Sturmian bounds for Li₃H₄¹²⁺ as a piece of the face-centred cubic lattice

Nuclei 1–7, of charges 3, 1, 3, 1, 1, 1, 3, are fixed at (0,0,2), (0,1,1), (0,2,0), (1,1,0), (1,1,2), (2,1,1) and (2,2,2), in units of 0.5/√2. An electron in ℝ³, at distances r₁, …, r₇ from them, has H = −½Δ − 3/r₁ − 1/r₂ − 3/r₃ − 1/r₄ − 1/r₅ − 1/r₆ − 3/r₇ in atomic units. We enclose its ground energy E.

Bounds are rounded outwards (lower ones down, upper ones up), and the ratios Mv/v up for E's lower bound and down for its upper one. Gaps and percentages of −E come from the printed bounds.

The point group Cs makes the sites within {2,5}, {3,7} and {4,6} equivalent. The table gives the distances Rᵢⱼ, the potential of the other charges Zⱼ, and ⟨H⟩ (rounded up) in each nucleus's own 1s orbital. Distances, overlaps and matrices are shown rounded, but used unrounded.
site | to 1 | to 2 | to 3 | to 4 | to 5 | to 6 | to 7 | Σ Zⱼ/Rᵢⱼ | 1s energy
1 | 0 | 0.5 | 1 | 0.866 | 0.5 | 0.866 | 1 | 12.3 | −16.2
2 | 0.5 | 0 | 0.5 | 0.5 | 0.5 | 0.707 | 0.866 | 20.9 | −10.8
3 | 1 | 0.5 | 0 | 0.5 | 0.866 | 0.866 | 1 | 12.3 | −16.2
4 | 0.866 | 0.5 | 0.5 | 0 | 0.707 | 0.5 | 0.866 | 18.3 | −10.4
Site 1 gives E ≤ −16.2, and merging all 13 units of charge gives E ≥ −84.5.

In the inner product of −½Δ + k²/2, k/rᵢ = Σₙ Pᵢₙ/n, where Pᵢₙ projects on the n² Sturmians of shell n about site i (hydrogen orbitals, all with exponent k). So H ≥ −k²/2 exactly when K = Σ ZᵢPᵢₙ/n is at most k (Birman–Schwinger). Past shell N, replacing 1/n by 1/(N+1) raises K and gives a lower bound on E, while replacing it by 0 gives an upper bound. As Σₙ Pᵢₙ = 1, either leaves a finite matrix.

For N = 1, K ≤ 6.5 + ½Σ ZᵢPᵢ₁, and that sum's nonzero eigenvalues are those of Mᵢⱼ = S(Rᵢⱼ)Zⱼ, with the overlap S(R) = (1+kR)e^(−kR). For a positive v, the top one lies between the least and greatest (Mv)ᵢ/vᵢ (Collatz–Wielandt). At k = 8.1, S(0.5) = 0.088, S(0.707) = 0.022, S(0.866) = 0.0072 and S(1) = 0.0028. Here are M, with its columns summed over equivalent sites, and a v:
M | 1 | 2,5 | 3,7 | 4,6 | v | Mv/v
1 | 3 | 0.176 | 0.017 | 0.014 | 2 | 3.112
2 | 0.264 | 1.088 | 0.286 | 0.110 | 1 | 2.297
3 | 0.008 | 0.095 | 3.008 | 0.095 | 2 | 3.112
4 | 0.022 | 0.110 | 0.286 | 1.088 | 1 | 1.813
So K ≤ 6.5 + 3.112/2 ≤ 8.1, and E ≥ −32.805.
For the upper bound, K ≥ Σ ZᵢPᵢ₁. At k = 4.25, S(0.5) = 0.373, S(0.707) = 0.198, S(0.866) = 0.118 and S(1) = 0.075. Here are M, with its columns summed over equivalent sites, and a v:
M | 1 | 2,5 | 3,7 | 4,6 | v | Mv/v
1 | 3 | 0.746 | 0.449 | 0.236 | 3 | 4.353
2 | 1.120 | 1.373 | 1.474 | 0.572 | 3 | 4.347
3 | 0.225 | 0.491 | 3.225 | 0.491 | 3 | 4.268
4 | 0.354 | 0.572 | 1.474 | 1.373 | 2 | 4.972
So K reaches 4.268 ≥ 4.25, and E ≤ −9.03125.

More shells, with k tuned, give these bounds in interval arithmetic. Only functions invariant under Cs are needed, as the ground state is positive.
N | functions | tail 13/(N+1) | lower | upper | gap/(−E) | time
1 | 4 | 13/2 | −32.3 | −9.2 | 118% | 20 ms
2 | 19 | 13/3 | −22.2 | −14.2 | 41% | 20 ms
3 | 52 | 13/4 | −20.2 | −17.8 | 12% | 30 ms
4 | 110 | 13/5 | −19.84 | −19.22 | 3.2% | 50 ms
6 | 329 | 13/7 | −19.71 | −19.54 | 0.87% | 0.1 s
8 | 732 | 13/9 | −19.673 | −19.604 | 0.35% | 0.7 s
11 | 1804 | 13/12 | −19.658 | −19.628 | 0.15% | 3.9 s
From N = 6 to 11 the gap falls like N^−2.9. The upper bound passes site 1's −16.2 by N = 3. An uncertified Ritz calculation in 364 Gaussians gives −19.646.

A cut only misprices the weight beyond it. Here, uncertified, are the N = 11 trial state's weights ⟨Pᵢₙ⟩ in percent, the Gaussians' ⟨1/rᵢ⟩ = −∂E/∂Zᵢ, and the same derivative of the N = 2 lower bound.
site | n=1 | 2 | 3 | 4 | 5 | n>5 | ⟨1/rᵢ⟩ | at N=2
1 | 17.7 | 27.2 | 31.1 | 17.2 | 3.3 | 3.5 | 1.85 | 2.92
2 | 29.6 | 43.0 | 20.2 | 3.4 | 2.0 | 1.8 | 2.32 | 2.50
3 | 16.1 | 25.2 | 30.7 | 19.4 | 4.6 | 4.0 | 1.78 | 2.85
4 | 14.8 | 38.4 | 32.2 | 9.3 | 2.3 | 3.0 | 1.87 | 2.19
So ⟨−½Δ⟩ ≈ −19.65 + 3×1.85 + 2×2.32 + 6×1.78 + 2×1.87 ≈ 5.0. Cutting only some sites from 8 shells to 2 drops the lower bound from −19.68 to −20.73 for {3,7} (5.3% of −E), −20.09 for {1} (2.1%), −19.84 for {4,6} (0.82%) and −19.77 for {2,5} (0.46%).

Taking one nucleus away, with the others fixed, releases its repulsion less the rise in E:
removed | N | new E | repulsion lost | net energy released
1 | 12 | [−15.347, −15.324] | [36.928, 36.929] | [32.594, 32.648]
2 | 7 | [−17.55, −17.43] | [20.878, 20.879] | [18.65, 18.81]
3 | 9 | [−15.496, −15.452] | [36.928, 36.929] | [32.722, 32.797]
4 | 7 | [−17.94, −17.82] | [18.342, 18.343] | [16.50, 16.66]
Losing nucleus 3 provably releases most among these.